Sturmian bounds for Li₂HeH₂⁹⁺ as a piece of the square lattice

Nuclei 1–5, of charges 3, 1, 3, 2, 1, are fixed in the xy plane at (0,1), (1,0), (1,1), (2,1) and (3,1), in units of 0.6. An electron in ℝ³, at distances r₁, …, r₅ from them, has H = −½Δ − 3/r₁ − 1/r₂ − 3/r₃ − 2/r₄ − 1/r₅ in atomic units. We enclose its ground energy E.

Bounds are rounded outwards (lower ones down, upper ones up), and the ratios Mv/v up for E's lower bound and down for its upper one. Gaps and percentages of −E come from the printed bounds.

The point group is Cs, and no two sites are equivalent. The table gives the distances Rᵢⱼ, the potential of the other charges Zⱼ, and ⟨H⟩ (rounded up) in each nucleus's own 1s orbital. Distances, overlaps and matrices are shown rounded, but used unrounded.
site | to 1 | to 2 | to 3 | to 4 | to 5 | Σ Zⱼ/Rᵢⱼ | 1s energy
1 | 0 | 0.849 | 0.6 | 1.2 | 1.8 | 8.40 | −12.4
2 | 0.849 | 0 | 0.6 | 0.849 | 1.34 | 11.6 | −7.61
3 | 0.6 | 0.6 | 0 | 0.6 | 1.2 | 10.8 | −14.5
4 | 1.2 | 0.849 | 0.6 | 0 | 0.6 | 10.3 | −10.8
5 | 1.8 | 1.34 | 1.2 | 0.6 | 0 | 8.25 | −6.39
Site 3 gives E ≤ −14.5, and merging all 10 units of charge gives E ≥ −50.

In the inner product of −½Δ + k²/2, k/rᵢ = Σₙ Pᵢₙ/n, where Pᵢₙ projects on the n² Sturmians of shell n about site i (hydrogen orbitals, all with exponent k). So H ≥ −k²/2 exactly when K = Σ ZᵢPᵢₙ/n is at most k (Birman–Schwinger). Past shell N, replacing 1/n by 1/(N+1) raises K and gives a lower bound on E, while replacing it by 0 gives an upper bound. As Σₙ Pᵢₙ = 1, either leaves a finite matrix.

For N = 1, K ≤ 5 + ½Σ ZᵢPᵢ₁, and that sum's nonzero eigenvalues are those of Mᵢⱼ = S(Rᵢⱼ)Zⱼ, with the overlap S(R) = (1+kR)e^(−kR). For a positive v, the top one lies between the least and greatest (Mv)ᵢ/vᵢ (Collatz–Wielandt). At k = 6.7, S(0.6) = 0.090, S(0.849) = 0.023, S(1.2) = 0.0029, S(1.34) = 0.0012 and the rest are under 0.0005. Here are M and a v:
M | 1 | 2 | 3 | 4 | 5 | v | Mv/v
1 | 3 | 0.023 | 0.270 | 0.006 | <0.001 | 3 | 3.280
2 | 0.068 | 1 | 0.270 | 0.045 | 0.001 | 1 | 2.063
3 | 0.270 | 0.090 | 3 | 0.180 | 0.003 | 3 | 3.362
4 | 0.009 | 0.023 | 0.270 | 2 | 0.090 | 1 | 2.951
5 | <0.001 | 0.001 | 0.009 | 0.180 | 1 | 1 | 1.209
So K ≤ 5 + 3.362/2 ≤ 6.7, and E ≥ −22.445.
For the upper bound, K ≥ Σ ZᵢPᵢ₁. At k = 4.1, S(0.6) = 0.296, S(0.849) = 0.138, S(1.2) = 0.043, S(1.34) = 0.027 and S(1.8) = 0.0052. Here are M and a v:
M | 1 | 2 | 3 | 4 | 5 | v | Mv/v
1 | 3 | 0.138 | 0.887 | 0.086 | 0.005 | 7 | 4.122
2 | 0.414 | 1 | 0.887 | 0.276 | 0.027 | 3 | 4.708
3 | 0.887 | 0.296 | 3 | 0.591 | 0.043 | 8 | 4.187
4 | 0.130 | 0.138 | 0.887 | 2 | 0.296 | 4 | 4.177
5 | 0.016 | 0.027 | 0.130 | 0.591 | 1 | 1 | 4.591
So K reaches 4.122 ≥ 4.1, and E ≤ −8.405.

More shells, with k tuned, give these bounds in interval arithmetic. Only functions invariant under Cs are needed, as the ground state is positive.
N | functions | tail 10/(N+1) | lower | upper | gap/(−E) | time
1 | 5 | 5 | −22.2 | −8.6 | 89% | 50 ms
2 | 20 | 10/3 | −17.0 | −11.8 | 34% | 30 ms
3 | 50 | 5/2 | −15.9 | −13.8 | 14% | 40 ms
4 | 100 | 2 | −15.57 | −14.67 | 5.9% | 60 ms
6 | 280 | 10/7 | −15.40 | −15.15 | 1.6% | 0.1 s
8 | 600 | 10/9 | −15.36 | −15.25 | 0.72% | 0.6 s
12 | 1820 | 10/13 | −15.329 | −15.294 | 0.23% | 7.5 s
From N = 8 to 12 the gap falls like N^−2.8. The upper bound passes site 3's −14.5 by N = 4. An uncertified Ritz calculation in 278 Gaussians gives −15.316.

A cut only misprices the weight beyond it. Here, uncertified, are the N = 12 trial state's weights ⟨Pᵢₙ⟩ in percent, the Gaussians' ⟨1/rᵢ⟩ = −∂E/∂Zᵢ, and the same derivative of the N = 2 lower bound.
site | n=1 | 2 | 3 | 4 | 5 | 6 | 7 | n>7 | ⟨1/rᵢ⟩ | at N=2
1 | 25.5 | 31.0 | 27.4 | 9.7 | 2.8 | 1.1 | 0.6 | 1.9 | 2.07 | 2.93
2 | 8.4 | 33.7 | 39.9 | 10.2 | 3.0 | 1.2 | 0.9 | 2.7 | 1.62 | 1.85
3 | 69.2 | 23.0 | 5.6 | 0.5 | 0.8 | 0.3 | 0.1 | 0.5 | 3.19 | 3.70
4 | 9.9 | 25.5 | 34.2 | 17.9 | 5.7 | 2.3 | 1.1 | 3.4 | 1.55 | 1.83
5 | 0.2 | 2.3 | 10.3 | 22.9 | 26.6 | 16.5 | 7.6 | 13.6 | 0.804 | 1.55
So ⟨−½Δ⟩ ≈ −15.32 + 3×2.07 + 1.62 + 3×3.19 + 2×1.55 + 0.804 ≈ 6.0. Cutting only some sites from 8 shells to 2 drops the lower bound from −15.36 to −15.88 for {5} (3.4% of −E), −15.71 for {4} (2.3%), −15.65 for {1} (1.9%), −15.46 for {2} (0.65%) and −15.42 for {3} (0.39%).

Multiplying every length by t, at N = 8, with the nuclear repulsion U ≥ 49.13/t:
t | E | gap/(−E) | E + U at least
0.25 | [−31.674, −31.644] | 0.095% | 164
0.5 | [−22.852, −22.804] | 0.21% | 75.4
0.75 | [−18.220, −18.147] | 0.40% | 47.2
1 | [−15.36, −15.25] | 0.72% | 33.7
1.25 | [−13.41, −13.26] | 1.1% | 25.8
1.5 | [−12.01, −11.82] | 1.6% | 20.7
2 | [−10.18, −9.86] | 3.2% | 14.3
E rises with t (Lieb–Simon), so each row's lower bound holds out to the next, starting from −50 at t = 0. That keeps E + U above Li²⁺'s −4.5 for all t ≤ 2.